The best order of 9 unequal parallel dipoles in a linear harmonic trap

9 classical particles move on the x axis: 2 of kind A (moment q = 1, trap energy 0.5x² − 0.5x) and 7 of kind B (moment q = 1, trap energy 0.5x² − 0.2x). A pair at distance r adds qq′/r³. Find the order in the ground state, and enclose its energy E₀.

Bounds, including the cost of other orders, are rounded outwards (lower ones down, upper ones up), and the closest rival's energy down and its slack up. Percentages come from the printed bounds.

In a fixed order each pair energy is convex in x′ − x, so it lies above its tangent at trial positions, a constant force 3qq′/r⁴. The particles then decouple. With G the net force on one from the others and the linear term, minimizing kx²/2 − Gx, where k = q, gives E ≥ E_trial − Σ (kx − G)²/(2k) for that whole order. Take BBBBBBBAA at −3.245, −2.254, −1.378, −0.549, 0.26, 1.071, 1.905, 2.794, 3.796. For each later particle, a row gives the distance, the pair energy and the force on that particle.
B₁ | 0.991, 1.02749, 3.1105 | 1.867, 0.15366, 0.2469 | 2.696, 0.05103, 0.0568 | 3.505, 0.02322, 0.0199 | 4.316, 0.01244, 0.0086 | 5.15, 0.00732, 0.0043 | 6.039, 0.00454, 0.0023 | 7.041, 0.00286, 0.0012
B₂ | 0.876, 1.48761, 5.0945 | 1.705, 0.20176, 0.355 | 2.514, 0.06294, 0.0751 | 3.325, 0.0272, 0.0245 | 4.159, 0.0139, 0.01 | 5.048, 0.00777, 0.0046 | 6.05, 0.00452, 0.0022
B₃ | 0.829, 1.75524, 6.3519 | 1.638, 0.22754, 0.4167 | 2.449, 0.06808, 0.0834 | 3.283, 0.02826, 0.0258 | 4.172, 0.01377, 0.0099 | 5.174, 0.00722, 0.0042
B₄ | 0.809, 1.88866, 7.0037 | 1.62, 0.23521, 0.4356 | 2.454, 0.06767, 0.0827 | 3.343, 0.02677, 0.024 | 4.345, 0.01219, 0.0084
B₅ | 0.811, 1.87472, 6.9349 | 1.645, 0.22465, 0.4097 | 2.534, 0.06146, 0.0728 | 3.536, 0.02262, 0.0192
B₆ | 0.834, 1.72386, 6.2009 | 1.723, 0.1955, 0.3404 | 2.725, 0.04942, 0.0544
B₇ | 0.889, 1.42329, 4.803 | 1.891, 0.14789, 0.2346
A₈ | 1.002, 0.99402, 2.9761
particle | G | kx | slack
B₁ | −3.2505 | −3.245 | 1.5×10⁻⁵
B₂ | −2.2554 | −2.254 | 9.8×10⁻⁷
B₃ | −1.3505 | −1.378 | 0.00038
B₄ | −0.5907 | −0.549 | 0.00087
B₅ | 0.2788 | 0.26 | 0.00018
B₆ | 1.0913 | 1.071 | 0.00021
B₇ | 1.8958 | 1.905 | 4.2×10⁻⁵
A₈ | 2.7809 | 2.794 | 8.6×10⁻⁵
A₉ | 3.8003 | 3.796 | 9.2×10⁻⁶
The rows' pair energies sum to 1.28256 + 1.8057 + 2.10011 + 2.2305 + 2.18345 + 1.96878 + 1.57118 + 0.99402, and the trap adds 19.97827. The minimum for BBBBBBBAA is therefore in [34.1127, 34.1146].

trial for BBBBBBBAA | lower | upper | gap/E₀
equal spacing 0.9 from −3.3, matched to the equilibrium | 24 | 35 | 32%
equilibrium rounded to 0.1 | 25.9 | 34.3 | 25%
equilibrium rounded to 0.01 | 34.032 | 34.117 | 0.25%
equilibrium rounded to 0.001 | 34.1127 | 34.1146 | 0.0056%

The closest rival, BBBBBBABA, taken at −3.244, −2.252, −1.376, −0.547, 0.263, 1.074, 1.908, 2.785, 3.789, has the unbalanced forces 0.007, −0.016, 0.026, −0.008, −0.021, 0.006, 0.014, −0.001, −0.006, so it can't go below its energy less its slack, 34.379 − 0.001 = 34.378. Certifying all 36 orders at their equilibria, in interval arithmetic, took 0.08 s. The table has the lowest 14 and the highest two.
rank | order | spacings | E, at least
1 | BBBBBBBAA | 0.99, 0.88, 0.83, 0.81, 0.81, 0.83, 0.89, 1.00 | 34.1145
2 | BBBBBBABA | 0.99, 0.88, 0.83, 0.81, 0.81, 0.83, 0.88, 1.00 | 34.379
3 | BBBBBABBA | 0.99, 0.88, 0.83, 0.81, 0.81, 0.83, 0.88, 1.00 | 34.628
4 | BBBBBBAAB | 0.99, 0.88, 0.83, 0.81, 0.81, 0.83, 0.88, 0.98 | 34.677
5 | BBBBABBBA | 0.99, 0.88, 0.83, 0.81, 0.80, 0.83, 0.88, 1.00 | 34.870
6 | BBBBBABAB | 0.99, 0.88, 0.83, 0.81, 0.81, 0.83, 0.88, 0.98 | 34.926
7 | BBBABBBBA | 0.99, 0.88, 0.83, 0.80, 0.80, 0.83, 0.88, 1.00 | 35.112
8 | BBBBABBAB | 0.99, 0.88, 0.83, 0.81, 0.80, 0.83, 0.88, 0.98 | 35.16
9 | BBBBBAABB | 0.99, 0.88, 0.83, 0.81, 0.81, 0.83, 0.87, 0.98 | 35.18
10 | BBABBBBBA | 0.99, 0.88, 0.82, 0.80, 0.81, 0.83, 0.88, 1.00 | 35.36
11 | BBBABBBAB | 0.99, 0.88, 0.83, 0.80, 0.81, 0.83, 0.88, 0.98 | 35.41
12 | BBBBABABB | 0.99, 0.88, 0.83, 0.81, 0.80, 0.83, 0.87, 0.98 | 35.43
13 | BABBBBBBA | 0.99, 0.87, 0.82, 0.80, 0.81, 0.83, 0.88, 1.00 | 35.62
14 | BBABBBBAB | 0.99, 0.88, 0.82, 0.80, 0.81, 0.83, 0.88, 0.98 | 35.65
35 | ABABBBBBB | 0.97, 0.87, 0.82, 0.80, 0.80, 0.82, 0.87, 0.98 | 37.45
36 | AABBBBBBB | 0.97, 0.86, 0.82, 0.80, 0.80, 0.82, 0.87, 0.99 | 37.71
The first equilibrium's energy is at most 34.1146. So 34.1145 ≤ E₀ ≤ 34.1146, and the ground state is BBBBBBBAA. Any other order costs at least 0.26 more, about 0.76% of E₀.